Pairing of 12 active electrons in shells of a circular disc: quasi-spin bounds

Above twelve frozen levels, the model keeps four levels at ε = 0, 1.9, 2, 3.2 (in model units), with room for Ω = 2, 2, 2, 2 time-reversed pairs. All 12 electrons are paired (seniority 0). With p_j pairs in level j, and S₊ = Σ S_j₊ creating a pair in any state,
H = 3.8 p₂ + 4 p₃ + 6.4 p₄ − G S₊S₋, G = 1.
Bound the lowest energy E in this sector.

Bounds are rounded outwards (lower ones down, upper ones up), and the terms that go into them to the safe side. Gaps come from the printed numbers, unless stated otherwise.

The levels are quasi-spins 1, 1, 1, 1, with S_j₊S_j₋ = p_j(Ω_j − p_j + 1). The Fermi sea p = (2, 2, 2, 0) gives E ≤ 15.6 − 1·(2·1 + 2·1 + 2·1) = 9.6. The total quasi-spin is ≤ 4, so its Casimir gives S₊S₋ ≤ 6·3 = 18 and E ≥ 15.6 − 1·18 = −2.4. The state φ that attains 18 fills each level to 3/4, and has energy (3/4)·28.4 − 18 ≤ 3.30.

Cauchy–Schwarz. Here the hole ordering S₊S₋ = S₋S₊ + 4 does better. With weights w = 0.165, 0.24, 0.246, 0.349 of sum 1, S₋S₊ ≤ Σ S_j₋S_j₊/w_j, so H ≥ Σ f_j(p_j) − 4 with convex f_j:
f₁ = −(1/0.165)(p + 1)(2 − p), increments 0, 12.12
f₂ = 3.8 p − (1/0.24)(p + 1)(2 − p), increments 3.80, 12.13
f₃ = 4 p − (1/0.246)(p + 1)(2 − p), increments 4.00, 12.13
f₄ = 6.4 p − (1/0.349)(p + 1)(2 − p), increments 6.40, 12.13
The 6 smallest increments end at 12.13 (next: 12.13) and give p = (2, 1, 2, 1), so E ≥ 0 − 4.534 + 8 + 0.669 − 4 ≥ 0.13.

Hole pairs as bosons. The full levels have Σ 2ε_jΩ_j = 28.4, and S₊S₋ = S₋S₊ + 4. Since Ω_j − p_j ≥ S_j₋S_j₊/Ω_j, Cauchy–Schwarz shows that each of the 2 missing pairs takes away at most z, for any z > 6.4 with G Σ Ω_j/(z − 2ε_j) ≤ 1. At z = 12.131 that sum is 1·(2/12.131 + 2/8.331 + 2/8.131 + 2/5.731) < 1, so E ≥ 28.4 − 4 − 2·12.131 ≥ 0.13.

Two-level pieces. Write H as a sum of three pieces, each with one step of the spectrum and a share of G, so that E is at least the sum of their minima. With q pairs above level k, a piece is tridiagonal in q, for two quasi-spins that Perron–Frobenius makes maximal.
k | piece | quasi-spins | q | lowest ≥
1 | 3.8 q − 0.45 S₊S₋ | 1, 3 | 4 to 6 | 8.130
2 | 0.2 q − 0.04 S₊S₋ | 2, 2 | 2 to 4 | −0.172
3 | 2.4 q − 0.51 S₊S₋ | 3, 1 | 0 to 2 | −6.118
Piece 1 has diagonal (8.9, 13.6, 20.1) and off-diagonal −0.45·(√20, √12). Shifted by −8.130, its pivots are 0.770, 0.210, 0.41 > 0.
Piece 2 has diagonal (0, 0.12, 0.4) and off-diagonal −0.04·(√24, √24). Shifted by 0.172, its pivots are 0.172, 0.0687, 0.013 > 0.
Piece 3 has diagonal (−3.06, −3.72, −2.34) and off-diagonal −0.51·(√12, √20). Shifted by 6.118, its pivots are 3.06, 1.38, 0.0011 > 0.
Summing all three, E ≥ 1.840.

Barta. No off-diagonal element of H is positive, so E is at least the least local energy Hψ/ψ of any ψ > 0. With the amplitude Π x_j^p_j on each placement of the 6 pairs, Hψ/ψ = Σ 2ε_j p_j − G[6 + (Σ p_j/x_j)(Σ (Ω_j − p_j) x_j)]. For x = 1, 0.687, 0.67, 0.472, the five lowest of the 10 fillings p and the highest are
(2, 0, 2, 2): 20.8 − 1·(6 + 9.2224·1.374) ≥ 2.128
(0, 2, 2, 2): 28.4 − 1·(6 + 10.1336·2) ≥ 2.132
(2, 1, 1, 2): 20.6 − 1·(6 + 9.1855·1.357) ≥ 2.135
(2, 2, 0, 2): 20.4 − 1·(6 + 9.1485·1.34) ≥ 2.141
(2, 2, 2, 0): 15.6 − 1·(6 + 7.8963·0.944) ≥ 2.145
(1, 2, 2, 1): 22 − 1·(6 + 9.01493·1.472) ≥ 2.730
So E ≥ 2.128.

The projected BCS state (S₁₊ + 0.67 S₂₊ + 0.65 S₃₊ + 0.46 S₄₊)⁶|0⟩/6! has a squared norm of about 0.288, the t⁶ coefficient of (1 + t)² (1 + 0.4489 t)² (1 + 0.4225 t)² (1 + 0.2116 t)². It has ⟨p⟩ ≈ 1.78, 1.54, 1.52, 1.16 and, from unrounded values, Σ 2ε_j⟨p_j⟩ ≤ 19.35332 and ⟨S₊S₋⟩ ≥ 17.07001, so E ≤ 19.35332 − 1·17.07001 ≤ 2.2834. Barta's least and greatest local energies Hψ/ψ for a converged ψ > 0 (10 components, 10 ms) give 2.2820 ≤ E ≤ 2.2821, with ⟨p⟩ ≈ 1.78, 1.54, 1.52, 1.17. That upper bound is a gain of 7.3179 on the sea, of which this projected state misses 0.018%.

The column G = 1 gives the gap from each lower bound above to 2.2821, as a share of that gain. The other two use their own gains, and retuned, unrounded bounds.
method | G = 0.25 | G = 1 | G = 4 | time
Casimir | 628% | 64% | 13% | <1 ms
Cauchy–Schwarz | 11% | 29% | 19% | 10 ms
bosons | 166% | 29% | 8.3% | 50 ms
two-level pieces | 52% | 6.0% | 0.31% | 20 ms
Barta | 44% | 2.1% | 0.10% | 9 ms